Moment bounds for a linear bridge between two e_g² ions

The cluster has five orbitals and six electrons, with model parameters in eV:
- ion A: orbitals z² and x²−y² at ε = −4.8, with z² raised by 0.5; U = 4, J = 0.6
- ligand L: orbital z at ε = 0; no interaction
- ion B: orbitals z² and x²−y² at ε = −4.8; U = 4, J = 0.6
Each atom has Σ εᵢnᵢ + U Σ nᵢ↑nᵢ↓, plus Kanamori's (U − 5J/2)nᵢnⱼ − 2J Sᵢ·Sⱼ + J(c†ᵢ↑c†ᵢ↓cⱼ↓cⱼ↑ + h.c.) for each pair of its orbitals. The hopping −t Σσ (c†ᵢσ cⱼσ + h.c.) has t = 0.8 for A(z²)–L(z) and B(z²)–L(z).

E(S) is this finite model's lowest energy with total spin S, measured from −14.3 eV, the rounded minimum without hopping. Do high-degree operators on single atoms or bilinears between atoms give the better lower bound?

Bounds are rounded outwards (lower ones down, upper ones up). Gaps and percentages come from the printed numbers, and those marked ≤ are rounded up.

Writing n(s) for n electrons with spin s, the interacting atoms have these lowest energies at and near their fillings:
- A: 1(1/2) at −4.8; 2(0) at −5.881; 2(1) at −6.9; 3(1/2) at −4.9
- B: 1(1/2) at −4.8; 2(0) at −6.2; 2(1) at −7.4; 3(1/2) at −5.4

Without hopping, a lowest state has 2(1) on A, 2(0) on L and 2(1) on B, at −6.9 − 7.4. With it, numerical eigenvectors give E(0) ≤ −0.5802, E(1) ≤ −0.5499 and E(2) ≤ −0.4739. For certified lower bounds we minimize ⟨H⟩ over symmetric moments that make ⟨X†Y⟩ positive semidefinite for X and Y in one list for the whole cluster, in a state annihilated by Σnᵢ − 6, by the total Sᶻ − S and S⁺, and by operators that lead to an impossible sector. The list always has 1, c, c† and the bilinears within each atom.

One route adds the bilinears between atoms, which gives the D, Q and G conditions. The other makes each interacting atom's density matrix positive, and adds the spin-½ parts of its cubic operators c†cc and quintic ones c†c†ccc, with adjoints, in which just one orbital, a hopping one, appears an odd number of times. For example, with A's orbitals numbered in order, the commutator of c₁↑ with that atom's energy is −4.3c₁↑ + 4n₁↓c₁↑ + 2.2n₂↑c₁↑ + 2.8n₂↓c₁↑ − 0.6S⁻₂c₁↓ + 0.6c†₁↓c₂↓c₂↑. Spin dressing adds Sᶻc↑ + S⁻c↓, with an ion's spin and another atom's hopping electron.

constraints | moments for each S | seconds | E(0) ≥ | E(1) ≥ | E(2) ≥ | gap/|E(0)|
atomic density matrices | 49, 91, 91 | 0.2 | −1.020 | −0.920 | −0.4740 | 76%
those + cubic | 81, 155, 155 | 0.4 | −0.6328 | −0.6060 | −0.4740 | 9.1%
those + cubic + quintic | 145, 283, 283 | 0.6 | −0.6135 | −0.5911 | −0.4740 | 5.7%
DQG | 76, 165, 165 | 0.3 | −0.5938 | −0.5500 | −0.4740 | 2.3%
DQG + atomic density matrices | 82, 175, 175 | 0.6 | −0.5938 | −0.5500 | −0.4740 | 2.3%
both routes | 162, 335, 335 | 0.8 | −0.5853 | −0.5500 | −0.4740 | 0.88%
both + spin dressing | 200, 421, 421 | 1.2 | −0.5814 | −0.5500 | −0.4740 | 0.21%

For the singlet, which hopping takes down to −0.580 eV, the atomic route leaves 2.4 times the gap that DQG does. The trial states put the triplet 30.3 meV above the singlet, and the table proves at least 30.2 meV. These are some uncertified optimal moments for S = 0, each rounded on its own, where a hop is Σσ (c†c + h.c.).

mean of | first row | with cubic | DQG | last row | trial state, symmetrized
electrons in A(z²) | 1.000 | 1.015 | 1.099 | 1.096 | 1.096
electrons in A(x²−y²) | 1.169 | 1.152 | 1.000 | 1.000 | 1.000
electrons in L(z) | 1.662 | 1.719 | 1.752 | 1.759 | 1.760
electrons in B(z²) | 1.000 | 1.066 | 1.149 | 1.145 | 1.144
electrons in B(x²−y²) | 1.169 | 1.048 | 1.000 | 1.000 | 1.000
spin squared on A | 1.789 | 1.725 | 1.850 | 1.861 | 1.863
spin squared on B | 1.788 | 1.832 | 1.797 | 1.809 | 1.811
hop A(z²)–L(z) | 1.060 | 0.788 | 0.713 | 0.693 | 0.689
hop L(z)–B(z²) | 1.060 | 0.802 | 0.770 | 0.752 | 0.749
spin product of A and B | −1.717 | −1.717 | −1.746 | −1.758 | −1.760

Scaling every hopping changes the comparison as follows, leaving out S = 2 (within 1 meV throughout).

S | factor | E(S) ≤ | with cubic | gap | DQG | gap
0 | 0.25 | −0.036059 | −0.0387 | 7.3% | −0.036158 | 0.27%
0 | 0.5 | −0.1447 | −0.1558 | 7.7% | −0.1462 | 1.0%
0 | 2 | −2.1457 | −2.346 | 9.3% | −2.1859 | 1.9%
0 | 4 | −6.2944 | −6.607 | 5.0% | −6.3272 | 0.52%
1 | 0.25 | −0.035849 | −0.0378 | 5.4% | −0.035850 | ≤0.01%
1 | 0.5 | −0.14177 | −0.1518 | 7.1% | −0.14178 | ≤0.01%
1 | 2 | −2.06783 | −2.237 | 8.2% | −2.06788 | ≤0.01%
1 | 4 | −6.25128 | −6.369 | 1.9% | −6.25130 | ≤0.01%